Ising model on the maple-leaf lattice, with J₁, J₁′, J₁″, J₂, J₃ and h

The infinite maple-leaf lattice consists of the integer points (x, y) with x + 3y not divisible by 7, with metric R² = x² + xy + y². Each site has a spin σ = ±1, and H = Σ J σᵢσⱼ − Σ h σᵢ, counting each pair once, with couplings labelled by symmetry class.

class | R² | example | pairs per site
1 | 1 | (1,0) to (2,0) | 1
1′ | 1 | (1,0) to (0,1) | 1
1″ | 1 | (0,1) to (1,1) | 1/2
2 | 3 | (−1,0) to (0,1) | 1
3 | 4 | (1,0) to (3,0) | 1

Bound the ground-state energy per site, E₀, for (J₁, J₁′, J₁″, J₂, J₃, h) = (5, 1, 5, −2, 2, 5), (20, −19, 21, 4, 10, 1), (6, 2, 3, 2, −1, 12), (6, 3, 6, 2, 1, 14), (−4, 2, 1, 1, 1, 7) and (6, 5, 4, 6, −5, 12).

With spatial averages M = ⟨σ⟩ and C = ⟨σᵢσⱼ⟩, the energy per site is E = J₁C₁ + J₁′C₁′ + (1/2)J₁″C₁″ + J₂C₂ + J₃C₃ − hM. An inequality that holds in every state of a small cluster can be averaged over all the cluster's symmetry images. That makes it a linear constraint on these moments in any configuration, periodic or not. Below, a, b, c, … are the values on a cluster's sites, in order, and brackets give the classes of their pairs. Each step adds a constraint that the last optimum violates, and minimizes E again. The steps were picked from a wider search, with the final certificate known.

For (5, 1, 5, −2, 2, 5), E = −5M + 5C₁ + C₁′ + (5/2)C₁″ − 2C₂ + 2C₃. Term by term, E ≥ −35/2 at the moments (M, C₁, C₁′, C₁″, C₂, C₃) = (1, −1, −1, −1, 1, −1).
On the pair a (0,1), b (1,1) [in class 1″], L₁ = ⟨(1−a)(1−b)⟩ = 1 − 2M + C₁″ ≥ 0. It was −2 at the last optimum; now linear programming gives E ≥ −25/2 at (1, −1, −1, 1, 1, −1).
On (1,0), (2,0) [in class 1], L₂ = ⟨(1−a)(1−b)⟩ = 1 − 2M + C₁ ≥ 0. It was −2, but (0, −1, −1, −1, 1, −1) still reaches −25/2.
On the equilateral triangle a (1,0), b (2,0), c (1,1) [all pairs in class 1], ⟨(a+b+c)²⟩ = 3 + 6C₁ ≥ 1, as the sum is odd, so L₃ = 1 + 3C₁ ≥ 0. It was −2; now E ≥ −55/6 at (1/3, −1/3, −1, −1/3, 1, −1).
On (1,0), (2,0), (3,0) [ab in class 1; bc in 1′; ac in 3], (a+b+c)² ≥ 1 gives L₄ = 1 + C₁ + C₁′ + C₃ ≥ 0. It was −4/3; now E ≥ −47/6 at (1/3, −1/3, 1/3, −1/3, 1, −1).
The certificate is E + 47/6 = (5/2)L₁ + (4/3)L₃ + L₄ + 2(1 − C₂) + (1 + C₃), in which no term is negative. From above, a search of periodic cells suggests σ = −1 only where x − 4y ≡ 1, 2, 4, 5, 8, 11, 16, 17, 20 mod 21 (18-site cell). Per cell 12 of 18, 6 of 18, 9 of 9, 0 of 18 and 18 of 18 pairs are antiparallel, and the moments are (0, −1/3, 1/3, −1, 1, −1), so E₀ = −47/6.
Relative to the ordering energy (a uniformly random configuration’s energy minus this one’s), 47/6, the gap went 123%, 60%, 60%, 17%, 0, and dropping one constraint reopens it to 21% (L₁), 34% (L₃) or 17% (L₄). The simpler choice of σ = −1 only where 2x − y ≡ 2, 6, 11, 12 mod 14 (12-site cell) has moments (1/3, −1/3, 0, −1/3, 0, 0), so the certificate's nonzero terms are L₄ = 2/3, 1 − C₂ = 1 and 1 + C₃ = 1, and it lies 2/3 + 2·1 + 1 = 11/3 above the lower bound.

For (20, −19, 21, 4, 10, 1), E = −M + 20C₁ − 19C₁′ + (21/2)C₁″ + 4C₂ + 10C₃. With L₁ to L₄, E ≥ −301/6 at (0, −1/3, 1, −1, −1, −1).
On (1,0), (−1,1), (0,1) [ac, bc in 1′; ab in 2], (a+b−c)² ≥ 1 gives L₅ = 1 − 2C₁′ + C₂ ≥ 0. It was −2; now E ≥ −253/6 at (0, −1/3, 1, −1, 1, −1).
On (1,0), (0,1), (1,1) [ac in 1; ab in 1′; bc in 1″], (b+c−a)² ≥ 1 gives L₆ = 1 − C₁ − C₁′ + C₁″ ≥ 0. It was −2/3; now E ≥ −71/2 at (1/3, −1/3, 1, −1/3, 1, −1).
On (1,0), (3,0) [in class 3], L₇ = ⟨(1−a)(1−b)⟩ = 1 − 2M + C₃ ≥ 0. It was −2/3; now E ≥ −211/6 at (0, −1/3, 1, −1/3, 1, −1).
On the sites of L₄, (a−b+c)² ≥ 1 gives L₈ = 1 − C₁ − C₁′ + C₃ ≥ 0. It was −2/3; now E ≥ −209/6 at (0, −1/3, 1/3, −1, −1/3, −1).
On (0,1), (1,1), (0,3) [ab in 1″; bc in 2; ac in 3], (a+b+c)² ≥ 1 gives L₉ = 1 + C₁″ + C₂ + C₃ ≥ 0. It was −4/3; now E ≥ −191/6 at (1/6, −1/3, 2/3, −2/3, 1/3, −2/3).
On a (1,−1), b (1,0), c (0,1), d (1,1) [bd in 1; ab, bc in 1′; cd in 1″; ac in 2; ad in 3], ⟨(a−b+c+d−1)²⟩ = 5 − 4M − 2C₁ − 4C₁′ + 2C₁″ + 2C₂ + 2C₃ ≥ 1, so L₁₀ = 2 − 2M − C₁ − 2C₁′ + C₁″ + C₂ + C₃ ≥ 0. It was −1/3; now E ≥ −95/3 at (0, −1/3, 2/3, −2/3, 1/3, −2/3).
The certificate is E + 95/3 = (143/12)L₃ + (11/8)L₅ + (63/8)L₆ + (59/8)L₈ + (17/8)L₉ + (1/2)L₁₀. Take σ = −1 only where 4x + 5y ≡ 1, 4, 5, 8, 11, 12, 16, 17, 20, 23, 24, 27 mod 28 (24-site cell). Per cell 16 of 24, 4 of 24, 10 of 12, 8 of 24 and 20 of 24 pairs are antiparallel, which matches the optimum, so E₀ = −95/3.
Relative to the ordering energy, 95/3, the gap went 58%, 33%, 12%, 11%, 10%, 0.53%, 0, and dropping one constraint reopens it to 75% (L₃), 5.8% (L₅), 12% (L₆), 11% (L₈), 8.9% (L₉) or 0.53% (L₁₀). For general couplings the multipliers are (4J₁ − 2J₁′ + J₁″ − 4J₂ + 2J₃)/12 on L₃, (4J₂ − 2J₁′ − J₁″ − 2J₃ − 2h)/8 on L₅, (3J₁″ − 2J₁′ − 4J₂ − 2J₃ − 2h)/8 on L₆, (6J₃ − 2J₁′ − J₁″ − 4J₂ − 2h)/8 on L₈, (2J₁′ + J₁″ + 4J₂ + 2J₃ − 2h)/8 on L₉ and h/2 on L₁₀. Varying h alone, the proof holds for 0 ≤ h ≤ 13/2.

For (6, 2, 3, 2, −1, 12), E = −12M + 6C₁ + 2C₁′ + (3/2)C₁″ + 2C₂ − C₃. With L₁ to L₁₀, E ≥ −23/2 at (1/3, −1/3, −1, −1/3, −1, 1).
On (−1,0), (0,1) [in class 2], L₁₁ = ⟨(1−a)(1−b)⟩ = 1 − 2M + C₂ ≥ 0. It was −2/3; now E ≥ −61/6 at (1/3, −1/3, −1, −1/3, −1/3, 1).
On the sites of L₅, (a+b+c)² ≥ 1 gives L₁₂ = 1 + 2C₁′ + C₂ ≥ 0. It was −4/3; now E ≥ −53/6 at (1/3, −1/3, −1/3, −1/3, −1/3, 1).
On a (1,0), b (2,0), c (0,1), d (1,1), e (0,2), add these lines, whose means follow the arrows:
  −(a + b + c + d) → −4M
  ab + ad + bd + ce → 4C₁
  ac → C₁′
  cd → C₁″
  −be → −C₃
Over 2⁵ states the least sum is −3, so L₁₃ = 3 − 4M + 4C₁ + C₁′ + C₁″ − C₃ ≥ 0. It was −4/3; now E ≥ −15/2 at (3/5, 1/5, −3/5, 1/5, 1/5, 1).
On (1,0), (0,1) [in class 1′], L₁₄ = ⟨(1−a)(1−b)⟩ = 1 − 2M + C₁′ ≥ 0. It was −4/5, but (1/3, −1/3, −1/3, −1/3, −1/3, −1/3) still reaches −15/2.
On the sites of L₁₀, ⟨(a+b+c+d−1)²⟩ = 5 − 8M + 2C₁ + 4C₁′ + 2C₁″ + 2C₂ + 2C₃ ≥ 1, so L₁₅ = 2 − 4M + C₁ + 2C₁′ + C₁″ + C₂ + C₃ ≥ 0. It was −4/3; now E ≥ −101/14 at (3/7, −1/7, −1/7, −1/7, −1/7, 3/7).
The certificate is E + 101/14 = (1/14)L₁ + (13/14)L₂ + (25/14)L₁₁ + (17/14)L₁₃ + (5/14)L₁₄ + (3/14)L₁₅. Take σ = −1 only at (2,−2), (4,−2), (−2,−1), (0,−1), (2,0), (−2,1), (0,1), (3,1), (−1,3), (2,3), (4,3), (0,4), with periods (7,0), (0,7) (42-site cell). Per cell 24 of 42, 24 of 42, 12 of 21, 24 of 42 and 12 of 42 pairs are antiparallel, which matches the optimum, so E₀ = −101/14.
Relative to the ordering energy, 101/14, the gap went 59%, 41%, 22%, 4.0%, 4.0%, 0, and dropping one constraint reopens it to 0.88% (L₁), 4.0% (L₂), 25% (L₁₁), 22% (L₁₃), 4.0% (L₁₄) or 4.0% (L₁₅). As M = 3/7 − (1/7)L₁ − (5/14)L₂ − (1/14)L₁₁ + (1/14)L₁₃ − (3/14)L₁₄ + (1/14)L₁₅, any configuration within ε of E₀ has 3/7 − 2ε ≤ M ≤ 3/7 + (1/3)ε.

For (6, 3, 6, 2, 1, 14), E = −14M + 6C₁ + 3C₁′ + 3C₁″ + 2C₂ + C₃. With L₁ to L₁₅, E ≥ −71/9 at (1/3, −1/3, 1/9, −1/3, −1/3, 1/9).
The certificate is E + 71/9 = (4/3)L₁ + (5/3)L₂ + (5/9)L₃ + (2/3)L₁₁ + (1/3)L₁₃ + (4/3)L₁₅. Take σ = −1 only at (1,−7), (3,−4), (1,−3), (4,−3), (1,−2), (−1,−1), (2,−1), (−3,0), (2,0), (4,0), (6,0), (8,0), (−1,1), (0,1), (3,1), (−3,2), (5,2), (−1,3), (2,3), (3,3), (−2,4), (0,4), (0,5), (1,6), (1,7), (0,9), with periods (6,5), (−5,11) (78-site cell). Per cell 52 of 78, 36 of 78, 26 of 39, 48 of 78 and 36 of 78 pairs are antiparallel, and the moments are (1/3, −1/3, 1/13, −1/3, −3/13, 1/13), so −71/9 ≤ E₀ ≤ −305/39. The gap, (2/3)·(4/39) = 8/117, comes from L₁₁ = 4/39. The search did not close it.
Relative to the ordering energy, 305/39, the gap is 0.87%, and dropping one constraint widens it to 8.1% (L₁), 6.6% (L₂), 3.5% (L₃), 3.1% (L₁₁), 6.6% (L₁₃) or 24% (L₁₅). The simpler choice of σ = −1 only at (0,−3), (2,−2), (0,−1), (−5,0), (−2,0), (2,0), (4,0), (6,0), (−4,1), (−2,1), (0,1), (3,1), (5,2), (7,2), (−1,3), (2,3), (0,4), (0,5), with periods (9,−3), (3,6) (54-site cell) has moments (1/3, −1/3, 1/27, −1/3, −1/9, 1/27), so the certificate's nonzero term is L₁₁ = 2/9, and it lies (2/3)·(2/9) = 4/27 above the lower bound.

For (−4, 2, 1, 1, 1, 7), E = −7M − 4C₁ + 2C₁′ + (1/2)C₁″ + C₂ + C₃. With L₁ to L₁₅, E ≥ −47/6 at (1/3, 1, −1/3, −1/3, −1/3, −1/3).
On a (1,−1), b (2,−1), c (1,0), d (0,1), e (1,1), f (2,1), g (0,2), add:
  b − c − 2(e + f) − 3(a + g) → −10M
  −ce − 3(ab + dg) → −7C₁
  3(ef + eg) + 2ac + cd → 9C₁′
  −de − 2bc → −3C₁″
  3(ad + fg) → 6C₂
  ae → C₃
  be − cf → 0, in a further class 2′, with R² = 3
  2bf − (bd + df) → 0, in a further class 3′, with R² = 4
Over 2⁷ states the least sum is −12, so L₁₆ = 12 − 10M − 7C₁ + 9C₁′ − 3C₁″ + 6C₂ + C₃ ≥ 0. It was −8/3; now E ≥ −15/2 at (1/2, 1, 0, 0, 0, 0).
The certificate is E + 15/2 = (7/8)L₁ + (7/8)L₇ + (1/4)L₁₁ + (7/8)L₁₄ + (1/8)L₁₆ + (25/8)(1 − C₁). Take σ = −1 only at (0,−1), (5,0), (0,1), (0,2), (2,2), (3,2), with periods (6,−2), (2,4) (24-site cell). Per cell 0 of 24, 12 of 24, 6 of 12, 12 of 24 and 12 of 24 pairs are antiparallel, which matches the optimum, so E₀ = −15/2.
Relative to the ordering energy, 15/2, the gap went 4.4%, 0, and dropping one constraint reopens it to 10% (L₁₄) or 4.4% (L₁₆). Dropping just L₁, L₇ or L₁₁ costs nothing. For general couplings the multipliers are (6J₁′ + 11J₁″ + 6J₂ + 6J₃ − 3h)/16 on L₁, (14J₃ + h − 2J₁′ − J₁″ − 2J₂)/16 on L₇, (2J₂ + 3h − 6J₁′ − 3J₁″ − 6J₃)/8 on L₁₁, (9h − 2J₁′ − 9J₁″ − 18J₂ − 18J₃)/16 on L₁₄, (2J₁′ + J₁″ + 2J₂ + 2J₃ − h)/16 on L₁₆ and (7h − 16J₁ − 14J₁′ − 7J₁″ − 14J₂ − 14J₃)/16 on (1 − C₁). Varying J₃ alone, the proof holds for 0 ≤ J₃ ≤ 4/3. Below 0 the structure is beaten by σ = +1 everywhere, with moments (1, 1, 1, 1, 1, 1). Above 4/3 it is beaten by σ = −1 only where 2x − y ≡ 1, 2, 4, 10, 12, 13 mod 21 (18-site cell), with moments (1/3, 1, −1/3, −1/3, 1/9, −1/3).

For (6, 5, 4, 6, −5, 12), E = −12M + 6C₁ + 5C₁′ + 2C₁″ + 6C₂ − 5C₃. With L₁ to L₁₆, E ≥ −29/2 at (0, −1/4, 0, −1, −1, 1).
On (1,−1), (−1,0), (0,1) [all pairs in class 2], (a+b+c)² ≥ 1 gives L₁₇ = 1 + 3C₂ ≥ 0. It was −2; now E ≥ −40/3 at (1/3, 0, −1/3, −1/3, −1/3, 1).
On a (0,−1), b (2,−1), c (1,0), d (2,0), e (3,0), f (−1,1), g (2,1), k (0,2), add:
  −(b + e + f + g) − 2d → −6M
  eg → C₁
  bd + de → 2C₁′
  bc + dg → 2C₁″
  af + cf → 2C₂
  −(ab + ce + dk) → −3C₃
  fk − cg → 0, in class 2′
Over 2⁸ states the least sum is −6, so L₁₈ = 6 − 6M + C₁ + 2C₁′ + 2C₁″ + 2C₂ − 3C₃ ≥ 0. It was −1; now E ≥ −274/21 at (1/3, −1/7, −1/3, 5/21, −1/3, 1).
On a cluster of 10 sites, optimized weights (not listed), checked on all 2¹⁰ states, give L₁₉ = 41 − 36M + 7C₁ + 14C₁′ + 4C₁″ + 27C₂ − 21C₃ ≥ 0. It was −40/7; now E ≥ −2494/207 at (1/3, −25/207, −1/3, −41/207, −1/3, 15/23).
On a (0,−2), b (1,−2), c (2,−2), d (−1,−1), e (0,−1), f (1,−1), g (2,−1), k (−2,0), l (−1,0), m (1,0), o (2,0), p (−2,1), r (−1,1), s (0,1), t (1,1), u (−2,2), v (−1,2), w (0,2), add:
  −2(b + d + g + p + t + v) − 3(a + c + k + o + u + w) − 7(e + f + l + m + r + s) → −72M
  5(ae + cf + kl + mo + ru + sw) + 2(be + dl + fg + mt + pr + sv) + ab + cg + dk + ot + pu + vw → 48C₁
  3(ad + bc + go + kp + tw + uv) + 2(ef + el + fm + lr + ms + rs) → 30C₁′
  2(bf + de + gm + lp + rv + st) → 12C₁″
  3(em + er + fl + fs + ls + mr) → 18C₂
  −2(ac + ak + bl + co + dr + eg + ft + ku + mv + ow + ps + uw) → −24C₃
Over 2¹⁸ states the least sum is −60, so L₂₀ = 10 − 12M + 8C₁ + 5C₁′ + 2C₁″ + 3C₂ − 4C₃ ≥ 0. It was −44/69; now E ≥ −806/69 at (19/207, −11/69, −1/3, −11/23, −1/3, 1).
On the sites of L₄, (b+c−a)² ≥ 1 gives L₂₁ = 1 − C₁ + C₁′ − C₃ ≥ 0. It was −4/23; now E ≥ −35/3 at (1/3, 0, −1/3, −1/3, −1/3, 2/3).
The certificate is E + 35/3 = (3/56)L₁ + (85/168)L₁₇ + (1/8)L₁₈ + (9/112)L₁₉ + (11/16)L₂₀ + (3/16)L₂₁. Take σ = −1 only at (0,−1), (2,−1), (5,0), (0,1), (2,1), (3,2), (0,3), (0,5), with periods (6,−2), (2,4) (24-site cell). Per cell 12 of 24, 16 of 24, 8 of 12, 16 of 24 and 4 of 24 pairs are antiparallel, which matches the optimum, so E₀ = −35/3.
Relative to the ordering energy, 35/3, the gap went 24%, 14%, 12%, 3.3%, 0.12%, 0, and dropping one constraint reopens it to 3.9% (L₁₇), 0.41% (L₁₈), 1.7% (L₁₉), 3.3% (L₂₀) or 0.12% (L₂₁). Dropping just L₁ costs nothing. As C₁′ = −1/3 + (9/14)L₁ + (17/42)L₁₇ − (1/2)L₁₈ − (1/28)L₁₉ + (1/4)L₂₀ + (5/4)L₂₁, any configuration within ε of E₀ has −1/3 − 4ε ≤ C₁′ ≤ −1/3 + 12ε.

The searches whose results were kept took 2 s.